Casimir inequalities for a spin-(½, 1, 1, ½, 1) Heisenberg strip with five sites, three triangles and one pendant spin per cell

Each cell n ∈ ℤ has spins aₙ, bₙ, cₙ, dₙ and fₙ of lengths ½, 1, 1, ½ and 1 (ħ = 1), and

H = Σₙ [aₙ·bₙ + aₙ·cₙ + bₙ·cₙ + bₙ·fₙ + fₙ·bₙ₊₁ + cₙ·dₙ + cₙ·fₙ + fₙ·cₙ₊₁].

Bound the ground-state energy per cell, e, in exact rationals by adding angular momenta.

Bounds and percentage ranges are rounded outwards (lower ends down, upper ends up), but a fraction's decimal after ≈ is rounded to the nearest. The gap and percentages come from the printed bounds.

Averaged over n, let x = ⟨aₙ·bₙ⟩, y = ⟨aₙ·cₙ⟩, z = ⟨bₙ·cₙ⟩, u = ⟨bₙ·fₙ + fₙ·bₙ₊₁⟩/2, v = ⟨cₙ·dₙ⟩ and w = ⟨cₙ·fₙ + fₙ·cₙ₊₁⟩/2, so that e = x + y + z + 2u + v + 2w. A block here is two groups of spins, with one coupling inside each and one between them. The pairs in a group of total length A add up to [A(A + 1) − Σs(s + 1)]/2, and groups of lengths A ≥ B have a scalar product in [−B(A + 1), AB]. A block's lowest level, averaged over its images under the lattice's symmetries, is a linear inequality on the means, and a linear program combines these.

Single bonds give x ≥ −1, y ≥ −1, z ≥ −2, u ≥ −2, v ≥ −1 and w ≥ −2, so e ≥ −1 − 1 − 2 − 4 − 1 − 4 = −13.

Blocks of three spins:
- a₁·(b₁ + c₁) ≥ −½×(2 + 1), so x + y ≥ −3/2 (the last optimum had −2).
- With b₁ + c₁ of length 0, 1 or 2, 2 f₁·(b₁ + c₁) + b₁·c₁ is at least 0 − 2 = −2, −4 − 1 = −5 or −6 + 1 = −5, so z + 2u + 2w ≥ −5 (was −10).
Then e = (x + y) + (z + 2u + 2w) + v ≥ −3/2 − 5 − 1 = −15/2 = −7.5. An optimal point is x = −1/2, y = −1, z = 1, u = −3/2, v = −1, w = −3/2.

Blocks of four spins:
- With b₂ + c₂ of length 0, 1 or 2, (f₁ + a₂)·(b₂ + c₂) + b₂·c₂ is at least 0 − 2 = −2, −5/2 − 1 = −7/2 or −9/2 + 1 = −7/2, so x + y + z + u + w ≥ −7/2.
- f₁·(b₁ + c₁ + b₂) ≥ −1×(3 + 1), so 2u + w ≥ −4 (was −9/2).
- c₂·(f₁ + d₂ + f₂) ≥ −1×(5/2 + 1), so v + 2w ≥ −7/2 (was −4).
Then e = (x + y + z + u + w) + (1/2)(2u + w) + (3/4)v + (1/4)(v + 2w) ≥ −7/2 − 2 − 3/4 − 7/8 = −57/8 = −7.125. An optimal point is x = −3/4, y = −5/8, z = 1/2, u = −11/8, v = −1, w = −5/4.

Blocks of up to five spins:
- With b₁ + c₁ of length 0, 1 or 2, 4 a₁·(b₁ + c₁) + b₁·c₁ is at least 0 − 2 = −2, −4 − 1 = −5 or −6 + 1 = −5, so 4x + 4y + z ≥ −5.
- With b₂ + c₂ of length 0, 1 or 2, 4 (b₂ + c₂)·(f₁ + a₂ + f₂) + 7 b₂·c₂ is at least 0 − 14 = −14, −14 − 7 = −21 or −28 + 7 = −21, so 4x + 4y + 7z + 8u + 8w ≥ −21 (was −23).
- f₁·(b₁ + c₁ + b₂ + c₂) ≥ −1×(4 + 1), so u + w ≥ −5/2 (was −21/8).
Then e = (1/8)(4x + 4y + z) + (1/8)(4x + 4y + 7z + 8u + 8w) + (u + w) + v ≥ −5/8 − 21/8 − 5/2 − 1 = −27/4 = −6.75. An optimal point is x = −5/12, y = −1, z = 2/3, u = −3/2, v = −1, w = −1. Such blocks of six gain nothing in x, y, z, u, v and w alone.

Bring in the uncoupled p = ⟨bₙ·cₙ₊₁ + cₙ·bₙ₊₁⟩/2, q = ⟨bₙ·bₙ₊₁⟩ and r = ⟨cₙ·cₙ₊₁⟩, which must cancel in the end:
- With b₁ + c₁ + b₂ + c₂ of length 0, 1, 2, 3 or 4, 4 f₁·(b₁ + c₁ + b₂ + c₂) + b₁·c₁ + b₁·b₂ + b₁·c₂ + c₁·b₂ + c₁·c₂ + b₂·c₂ is at least −4, −11, −13, −14 or −14, so 2z + 8u + 8w + 2p + q + r ≥ −14.
- With b₁ + c₁ and b₂ + c₂ of lengths (0, 0), (0, 1), (0, 2), (1, 0), (1, 1), (1, 2), (2, 0), (2, 1) or (2, 2), −3 (b₁ + c₁)·(b₂ + c₂) + b₁·c₁ + 3 b₂·c₂ is at least −8, −5, 1, −7, −7, −4, −5, −8 or −8, so 4z − 6p − 3q − 3r ≥ −8.
Then e = (1/4)(4x + 4y + z) + (9/40)(2z + 8u + 8w + 2p + q + r) + (3/40)(4z − 6p − 3q − 3r) + (1/5)(u + w) + v ≥ −5/4 − 63/20 − 3/5 − 1/2 − 1 = −13/2 = −6.5. An optimal point is x = −1, y = −1/2, z = 1, u = −5/4, v = −1, w = −5/4, p = 1, q = 1, r = 1.

All two-group blocks of up to six among seven consecutive spins (ordered a₁, b₁, c₁, d₁, f₁, a₂, …), with 23 unknowns, stay at −13/2. The uncoupled p, q and r were picked with hindsight, by trying subsets of the means in this program's certificate.

From above, take products of blocks in which two groups at full length are coupled to their least total spin. The projection theorem gives the moments, and a bond between blocks has their product. Periods of 1 and 2 cells were searched.
- Single spins, repeated every cell: point a₁, d₁, f₁ up and b₁, c₁ down. Then x = −1/2, y = −1/2, z = 1, u = −1, v = −1/2 and w = −1, so e ≤ −9/2 = −4.5.
- Pairs: nothing lower was found.
- Up to five spins, repeated every two cells: couple b₁ + c₁ + b₂ (spin 3) with a₁ + f₁ (spin 3/2) to total spin 3/2, pointing up, so that, for example, ⟨a₁·b₁⟩ = −2/3, ⟨b₁·f₁⟩ = −4/3, ⟨bᶻ₁⟩ = 4/5, ⟨aᶻ₁⟩ = −3/10 and ⟨fᶻ₁⟩ = −3/5; couple a₂ + d₂ + f₂ (spin 2) with c₂ to total spin 1, pointing down, so that, for example, ⟨a₂·c₂⟩ = −3/4, ⟨c₂·f₂⟩ = −3/2, ⟨aᶻ₂⟩ = −3/8, ⟨fᶻ₂⟩ = −3/4 and ⟨cᶻ₂⟩ = 1/2; point d₁ down. Then x = (−2/3 − 3/10)/2 = −29/60, y = (−2/3 − 3/4)/2 = −17/24, z = (1 + 2/5)/2 = 7/10, u = (−2×4/3 − 2×3/5)/4 = −29/30, v = (−2/5 − 3/4)/2 = −23/40 and w = (−4/3 − 3/2 − 3/10 − 3/5)/4 = −14/15, so e ≤ −73/15 ≈ −4.8667.

Numerically, weighted clusters of 9 spins certify e ≥ −6.214 (0.2 s for the best cluster tried), and a matrix-product state of bond dimension 32 certifies e ≤ −5.963 (0.9 s). The gap between the rational bounds −13/2 and −73/15 is 1.63, about 27% of |e| ≈ 5.963. By the numerical bounds, the rational lower bound's own error is 17 to 33% of that gap.

The matrix-product state has x = −0.754, y = −0.621, z = 0.838, u = −1.213, v = −0.891, w = −1.055, p = 0.709, q = 0.779 and r = 0.620 (uncertified). Its excess over −13/2, which includes its own error, is the sum of each inequality's slack times its multiplier:

inequality | slack | multiplier | product
4x + 4y + z ≥ −5 | 0.338 | 1/4 | 0.085
2z + 8u + 8w + 2p + q + r ≥ −14 | 0.349 | 9/40 | 0.079
4z − 6p − 3q − 3r ≥ −8 | 2.901 | 3/40 | 0.218
u + w ≥ −5/2 | 0.232 | 1/5 | 0.046
v ≥ −1 | 0.109 | 1 | 0.109

These products, from the rounded means, add up to 0.537.

With coupling J on the w bonds, e = x + y + z + 2u + v + 2Jw. Keep to coupled pairs. Other blocks then matter too:
- f₁·(b₁ + b₂) ≥ −1×(2 + 1), so u ≥ −3/2.
- (a₁ + b₁ + c₁)² ≥ 3/4 (spin ½ or more) puts its three pairs' sum at or above (3/4 − 3/4 − 2×2)/2, so x + y + z ≥ −2.
- f₁·(c₁ + c₂) ≥ −1×(2 + 1), so w ≥ −3/2.

J | optimal x, y, z, u, v, w | e ≥
0 to 1/2 | 0, −1, −1, −3/2, −1, 1/4 | −6 + (1/2)J
1/2 to 1 | −5/12, −1, 2/3, −3/2, −1, −1 | −19/4 − 2J
1 to 2 | −11/12, −1/2, 2/3, −5/4, −1, −5/4 | −17/4 − (5/2)J
2 to 4 | −11/12, −1/2, 2/3, −1, −1/2, −3/2 | −13/4 − 3J